The transverse-field Ising model on a 16-site fragment of the simple cubic lattice, at Γ = 2

With Pauli matrices on 16 sites, H = C − Γ Σ Xᵢ and C = Σ J ZᵢZⱼ over 22 bonds:
J = 2 on 1–2, 15–16
J = 1 on 3–6, 4–5, 5–6, 5–8, 5–11, 6–7, 6–12, 9–12, 10–11, 11–12, 11–14, 12–13
J = −1 on 1–5, 2–6, 3–9, 4–10, 7–13, 8–14, 11–15, 12–16
Bound the lowest energy E₀.

Bounds are rounded outwards (lower ones down, upper ones up), and the values g(b) are rounded down before they are summed. Errors come from the printed bounds.

C is least, −20, in 2 configurations, such as {1,3,5,7,9,11,13,15} down, which frustrates 5–11, 6–12. So −20 − 16×2 = −52 ≤ E₀ ≤ −32, the energy with every X = 1. Give each site half of its bonds' energy, of size at most ½Σ|J|. Xᵢ anticommutes with that, so E₀ ≥ −8×√(2² + 1²) − 4×√(2² + 1.5²) − 4×√(2² + 2.5²) ≥ −40.695.

No off-diagonal element is positive, so E₀ ≥ min Hψ/ψ over configurations, for any ψ > 0 (Barta). Take ψ = r^(C/2) with r = 0.806. If flipping site i raises C by 2bᵢ, then Hψ/ψ = Σ g(bᵢ) with g(b) = −b/2 − 2×0.806ᵇ, which is at least −3.181 at b = 5, −2.548 at 3, −2.3 at 2, −2.112 at 1, −2 at 0, −1.982 at −1, −2.079 at −2, −2.32 at −3, −3.38 at −5. The worst configuration at 8 of the 19 values of C:
C | configurations | down spins of the worst | Hψ/ψ
−20 | 2 | {1,3,5,7,9,11,13,15} | 8g(3) + 8g(2) ≥ −38.784
−16 | 190 | {2,4,6,8,9,11,13,15} | 4g(5) + 4g(3) + 8g(0) ≥ −38.916
−14 | 152 | {1,3,5,7,9,13,15} | g(5) + 4g(3) + 6g(2) + 2g(1) + 2g(0) + g(−3) ≥ −37.717
−6 | 5784 | {2,4,6,8,15} | g(5) + 4g(3) + 2g(2) + g(1) + 4g(0) + g(−1) + 2g(−2) + g(−5) ≥ −37.605
0 | 10,612 | {1,3,5,7,9…14} | g(5) + 3g(3) + 2g(2) + 4g(0) + 2g(−2) + 3g(−3) + g(−5) ≥ −37.923
6 | 5784 | {1,3,5,6,7,9…13} | g(3) + 2g(2) + 2g(1) + 5g(0) + g(−2) + 3g(−3) + 2g(−5) ≥ −37.171
16 | 190 | {3…14} | 8g(0) + 4g(−3) + 4g(−5) ≥ −38.8
20 | 2 | {1,2,9…14} | 8g(−2) + 8g(−3) ≥ −35.192
The other 11 values of C give at least −37.808, so Barta's bound is E₀ ≥ −38.916.

The eigenvector certifies −35.74402 ≤ E₀ ≤ −35.74401. It has mean X ≈ 0.87, and weight ≈ 0.0031 on the 2 minima of C. Optimized Barta and Rayleigh bounds, with sizes counted after symmetry, and errors from that upper end relative to the 3.74401 that it gains below −32:
  log ψ ∝ C (1 parameter, 0.1 s): −38.895 (84%) and −35.554 (5.1%)
  a weight per bond (6 parameters, 0.1 s): −38.426 (72%) and −35.589 (4.1%)
  + ZᵢZⱼ at distance 2 (13 parameters, 0.3 s): −36.682 (25%) and −35.722 (0.59%)
  + all ZᵢZⱼ (23 parameters, 0.4 s): −36.323 (15%) and −35.7354 (0.23%)
  + any function of each bᵢ (26 parameters, 0.8 s): −36.042 (8.0%) and −35.7402 (0.10%)
Minimizing ⟨H⟩ subject only to ⟨O†O⟩ ≥ 0 needs no enumeration. It gives −36.161 (11%; 72 moments) with O spanned by 1 and single Paulis, −36.161 (11%; 145 moments) with bond ZZ too and −35.779 (0.93%; 855 moments, 1 s) with all bond strings.

The two simple lower bounds at other fields, each retuned, with wC shared out among the sites and the rest bounded by C's minimum:
Γ | w | anticommutation ≥ | r | Barta ≥ | E₀ ≤
0.25 | 0.25 | −22.33 | 0.516 | −20.81 | −20.20
1 | 1 | −29.30 | 0.7034 | −26.75 | −23.75
3 | 1 | −54.34 | 0.8568 | −53.09 | −50.39
10 | 1 | −162.08 | 0.9516 | −161.69 | −160.70